A sum of squares for the XY model in a field on a square

Each site has a spin ½ with Pauli matrices X, Y, Z, and a string is a product of these. Enclose the lowest eigenvalue E₀ of
  (a) H = −X₁X₂ − X₁X₄ − X₂X₃ − X₃X₄ − 4Y₁Y₂ − 4Y₁Y₄ − 4Y₂Y₃ − 4Y₃Y₄ − 5Z₁ − 5Z₂ − 5Z₃ − 5Z₄
  (b) H = −X₁X₂ − X₁X₄ − X₂X₃ − X₃X₄ − 3Y₁Y₂ − 3Y₁Y₄ − 3Y₂Y₃ − 3Y₃Y₄ − 4Z₁ − 4Z₂ − 4Z₃ − 4Z₄
  (c) H = X₁X₂ + X₁X₄ + X₂X₃ + X₃X₄ + 3Y₁Y₂ + 3Y₁Y₄ + 3Y₂Y₃ + 3Y₃Y₄ − 5Z₁ − 5Z₂ − 5Z₃ − 5Z₄

Bounds are rounded outwards (lower ones down, upper ones up). Percentages come from the rounded numbers as printed.

(a) Giving each term its own lowest eigenvalue, E₀ ≥ −40. The aim is to write the energy as a constant plus squares A†A, whose means cannot be negative. H is unchanged by the site permutations (1 2 3 4) and (1 3). Average the ground state over the group that these generate, and write ≃ between operators that then have equal means. Then H ≃ −4X₁X₂ − 16Y₁Y₂ − 20Z₁. In A†A, two strings with real coefficients leave a cross term only if they commute, and a relative factor i reverses that. Take
  A₁ = 3 − X₁X₂ − 4Z₁ − 3iX₁Y₂
    A₁†A₁ = 35 − 6X₁X₂ − 24Z₁ − 6Z₂ − 24Y₁Y₂ ≃ 35 − 6X₁X₂ − 30Z₁ − 24Y₁Y₂
Let W = 2A₁†A₁, and compare it with the energy term by term:
operator | coefficient in W | in 3H
X₁X₂ | 2·(−6) = −12 | −12
Y₁Y₂ | 2·(−24) = −48 | −48
Z₁ | 2·(−30) = −60 | −60
1 | 2·35 = 70 | 0
So 3H ≃ W − 70. As ⟨W⟩ ≥ 0, E₀ ≥ −70/3 ≥ −23.3334.

For an upper bound, take these blocks side by side (unnormalized, with Z = 1 on ↑):
  2|↑⟩ − i|↓⟩ on site 1, with ⟨X₁⟩ = 0, ⟨Y₁⟩ = −4/5, ⟨Z₁⟩ = 3/5
  2|↑⟩ − i|↓⟩ on site 2, with ⟨X₂⟩ = 0, ⟨Y₂⟩ = −4/5, ⟨Z₂⟩ = 3/5
  2|↑⟩ − i|↓⟩ on site 3, with ⟨X₃⟩ = 0, ⟨Y₃⟩ = −4/5, ⟨Z₃⟩ = 3/5
  2|↑⟩ − i|↓⟩ on site 4, with ⟨X₄⟩ = 0, ⟨Y₄⟩ = −4/5, ⟨Z₄⟩ = 3/5
A term's mean is the product of its parts' means in the blocks. This gives ⟨H⟩ = −4·(−4/5)·(−4/5) − 4·(−4/5)·(−4/5) − 4·(−4/5)·(−4/5) − 4·(−4/5)·(−4/5) − 5·(3/5) − 5·(3/5) − 5·(3/5) − 5·(3/5) = −22.24.

Hence −23.3334 ≤ E₀ ≤ −22.24, a gap of 4.9% of the trial energy's depth below the spectrum's mean (at 0). Numerically (uncertified) E₀ ≈ −22.7458, so the lower bound has 54% of the slack.

(b) Term by term, E₀ ≥ −32. Average as before. Then H ≃ −4X₁X₂ − 12Y₁Y₂ − 16Z₁. Take
  A₁ = 2 − X₁X₂ − 3Z₁ − 2iX₁Y₂
    A₁†A₁ = 18 − 4X₁X₂ − 12Z₁ − 4Z₂ − 12Y₁Y₂ ≃ 18 − 4X₁X₂ − 16Z₁ − 12Y₁Y₂
Let W = A₁†A₁:
operator | in W | in H
X₁X₂ | −4 | −4
Y₁Y₂ | −12 | −12
Z₁ | −16 | −16
1 | 18 | 0
So H ≃ W − 18. Thus E₀ ≥ −18.

For an upper bound, take these blocks side by side:
  5|↑↑⟩ + 2i|↑↓⟩ + 2i|↓↑⟩ − |↓↓⟩ on sites 1 and 2, with ⟨X₁⟩ = ⟨X₂⟩ = 0, ⟨Y₁⟩ = ⟨Z₁⟩ = ⟨Y₂⟩ = ⟨Z₂⟩ = 12/17, ⟨X₁X₂⟩ = −1/17, ⟨Y₁Y₂⟩ = 9/17
  5|↑↑⟩ + 2i|↑↓⟩ + 2i|↓↑⟩ − |↓↓⟩ on sites 3 and 4, with ⟨X₃⟩ = ⟨X₄⟩ = 0, ⟨Y₃⟩ = ⟨Z₃⟩ = ⟨Y₄⟩ = ⟨Z₄⟩ = 12/17, ⟨X₃X₄⟩ = −1/17, ⟨Y₃Y₄⟩ = 9/17
This gives ⟨H⟩ = 1/17 + 1/17 − 3·(9/17) − 3·(12/17)·(12/17) − 3·(12/17)·(12/17) − 3·(9/17) − 4·(12/17) − 4·(12/17) − 4·(12/17) − 4·(12/17) = −5012/289 ≤ −17.3425.

Hence −18 ≤ E₀ ≤ −17.3425, a gap of 3.8% of the trial energy's depth below the spectrum's mean (at 0). Numerically E₀ ≈ −17.6196, so the lower bound has 58% of the slack.

(c) Term by term, E₀ ≥ −36. Average as before. Then H ≃ 4X₁X₂ + 12Y₁Y₂ − 20Z₁. Take
  A₁ = 2X₁ + 8X₄ + 4iY₁ − iY₂ + 2iY₃ + 9iY₄
    A₁†A₁ = 170 + 32X₁X₄ − 16Z₁ − 144Z₄ − 8Y₁Y₂ + 16Y₁Y₃ + 72Y₁Y₄ − 4Y₂Y₃ − 18Y₂Y₄ + 36Y₃Y₄ ≃ 170 + 32X₁X₂ − 160Z₁ + 96Y₁Y₂ − 2Y₁Y₃
Let W = A₁†A₁:
operator | in W | in 8H
X₁X₂ | 32 | 32
Y₁Y₂ | 96 | 96
Z₁ | −160 | −160
Y₁Y₃ | −2 | 0
1 | 170 | 0
So 8H ≃ W − 170 + 2Y₁Y₃. As ⟨W⟩ ≥ 0 and no string's mean exceeds 1 in size, E₀ ≥ (−170 − 2)/8 = −43/2 = −21.5.

For an upper bound, take these blocks side by side:
  7|↑↑⟩ + |↓↓⟩ on sites 1 and 2, with ⟨X₁⟩ = ⟨Y₁⟩ = ⟨X₂⟩ = ⟨Y₂⟩ = 0, ⟨Z₁⟩ = ⟨Z₂⟩ = 24/25, ⟨X₁X₂⟩ = 7/25, ⟨Y₁Y₂⟩ = −7/25
  7|↑↑⟩ + |↓↓⟩ on sites 3 and 4, with ⟨X₃⟩ = ⟨Y₃⟩ = ⟨X₄⟩ = ⟨Y₄⟩ = 0, ⟨Z₃⟩ = ⟨Z₄⟩ = 24/25, ⟨X₃X₄⟩ = 7/25, ⟨Y₃Y₄⟩ = −7/25
This gives ⟨H⟩ = 7/25 + 7/25 + 3·(−7/25) + 3·(−7/25) − 5·(24/25) − 5·(24/25) − 5·(24/25) − 5·(24/25) = −20.32.

Hence −21.5 ≤ E₀ ≤ −20.32, a gap of 5.8% of the trial energy's depth below the spectrum's mean (at 0). Numerically E₀ ≈ −21.0932, so the upper bound has 66% of the slack.